Closed-form bounds for hexadecaoctaene in the Hubbard model

The molecule is C₁₆H₁₈, with the SMILES C=CC=CC=CC=CC=CC=CC=CC=C. Its 16 carbons, numbered in that order, have one π orbital each, and the 15 bonds are 1–2–…–16. The Hamiltonian is H = −t Σ hᵢⱼ + U Σ nᵢ↑nᵢ↓, where hᵢⱼ = Σσ (c†ᵢσ cⱼσ + h.c.) hops along a bond. Here t = 1 and U = 4, so energies are in units of t.

We bracket E₀, the lowest energy of this finite lattice model with 16 π electrons, from the bond graph and its spectrum. Working figures are rounded, while bounds come from interval arithmetic.

Bounds are rounded outwards (lower ones down, upper ones up), and working figures to the nearest. Gaps and percentages come from the printed bounds, and a percentage after “at least” is rounded down.

The graph is bipartite, with the eight atoms 1, 3, 5, 7, 9, 11, 13 and 15 on one sublattice and eight on the other, so by Lieb's theorem the ground state has spin 0. Its adjacency matrix A has no zero eigenvalues, and the eigenvalues are ±x, where y = x² solves y⁸ − 15y⁷ + 91y⁶ − 286y⁵ + 495y⁴ − 462y³ + 210y² − 36y + 1 = 0. So x = 1.9659, 1.8649, 1.7004, 1.4780, 1.2053, 0.8915, 0.5473 and 0.1845. Dropping the repulsion gives E₀ ≥ −2Σx ≥ −19.676.

Langer and Mattis's bound splits H − 16 by spin, into two copies of Tσ + Σsᵢ(nᵢσ − ½), where Tσ is one spin's hopping and sᵢ = 2nᵢ,−σ − 1 = ±1 is conserved. With s the diagonal matrix of those signs, each is at least −½tr√(A² + 1 − (As + sA)). Changing sign on one sublattice reverses only the last term, so by concavity it can be dropped:
E₀ ≥ 16 − tr√(A² + 1) ≈ 16 − 2(2.2056 + 2.1161 + 1.9727 + 1.7845 + 1.5661 + 1.3397 + 1.1400 + 1.0169) = −10.2832, and the certified bound is E₀ ≥ −10.284.

Counting closed walks avoids the eigenvalues. From tr A² = 30, Jensen's inequality gives E₀ ≥ 16 − 16√(15/8 + 1) ≥ −11.130. The graph has 15 bonds, 14 two-bond paths and 13 three-bond paths, so tr A⁴ = 2×15 + 4×14 = 86 and tr A⁶ = 2×15 + 12×14 + 6×13 = 276. The Gauss rule with these moments of y = x² has nodes at the roots of 7y² − 27y + 13, 0.564 and 3.293, with weights 8.314 and 7.686. It can only overestimate √(y + 1), whose fourth derivative is negative, so E₀ ≥ −10.323, which recovers 95% of the 0.846 that Jensen lost.

For upper bounds, let the two spins fill the negative levels of −A with opposite staggered potentials ±Δ. At Δ = 1.6, with ω = √(x² + Δ²), each eigenvalue ±x contributes −x²/ω to the hopping energy and Δ/ω to the total staggered moment.

x | eigenvalues | ω | x²/ω | Δ/ω
1.9659 | 2 | 2.5347 | 1.5247 | 0.6312
1.8649 | 2 | 2.4572 | 1.4154 | 0.6511
1.7004 | 2 | 2.3348 | 1.2384 | 0.6853
1.4780 | 2 | 2.1782 | 1.0029 | 0.7346
1.2053 | 2 | 2.0032 | 0.7252 | 0.7987
0.8915 | 2 | 1.8316 | 0.4339 | 0.8736
0.5473 | 2 | 1.6910 | 0.1771 | 0.9462
0.1845 | 2 | 1.6106 | 0.0211 | 0.9934

The hopping energy is −13.0774, and the moment per atom is m = 0.78926. Each atom's double occupancy is (1 − mᵢ²)/4, and uneven moments only lower the total, so this spin-density wave's repulsion is at most 16(1 − m²) ≈ 6.0331, and E₀ ≤ −7.044. A self-consistent unrestricted determinant reaches −7.063, with |n↑ − n↓| = 0.88 (1, 16), 0.77 (3, 4, 5, 6, 7, 8, 9, 10, 11, 12, 13, 14) and 0.76 (2, 15) on the atoms in brackets.

A product of singlets puts the two-electron ground state on 1–2, 3–4, 5–6, 7–8, 9–10, 11–12, 13–14 and 15–16 (2 − √8 = −0.8284 each). The other seven bonds average to zero, so E₀ ≤ −6.627.

With the unrestricted determinant, −10.284 ≤ E₀ ≤ −7.063, a gap of 46% of that state's binding energy from separate atoms. A matrix-product state of bond dimension 200 reaches −8.818, so at least 54% of that gap is on the upper side. Redoing the closed-form constructions at other U, with Δ retuned (to 0, the free determinant, for U ≤ 1), gives:

U | E₀ ≥ | ≤ spin-density wave | ≤ product of singlets | gap to the best of these
0.5 | −17.848 | −17.675 | −14.124 | 0.98%
1 | −16.301 | −15.675 | −12.492 | 4.0%
2 | −13.787 | −11.834 | −9.888 | 17%
8 | −6.516 | −3.691 | −3.777 | 73%
16 | −3.597 | −1.867 | −1.969 | 83%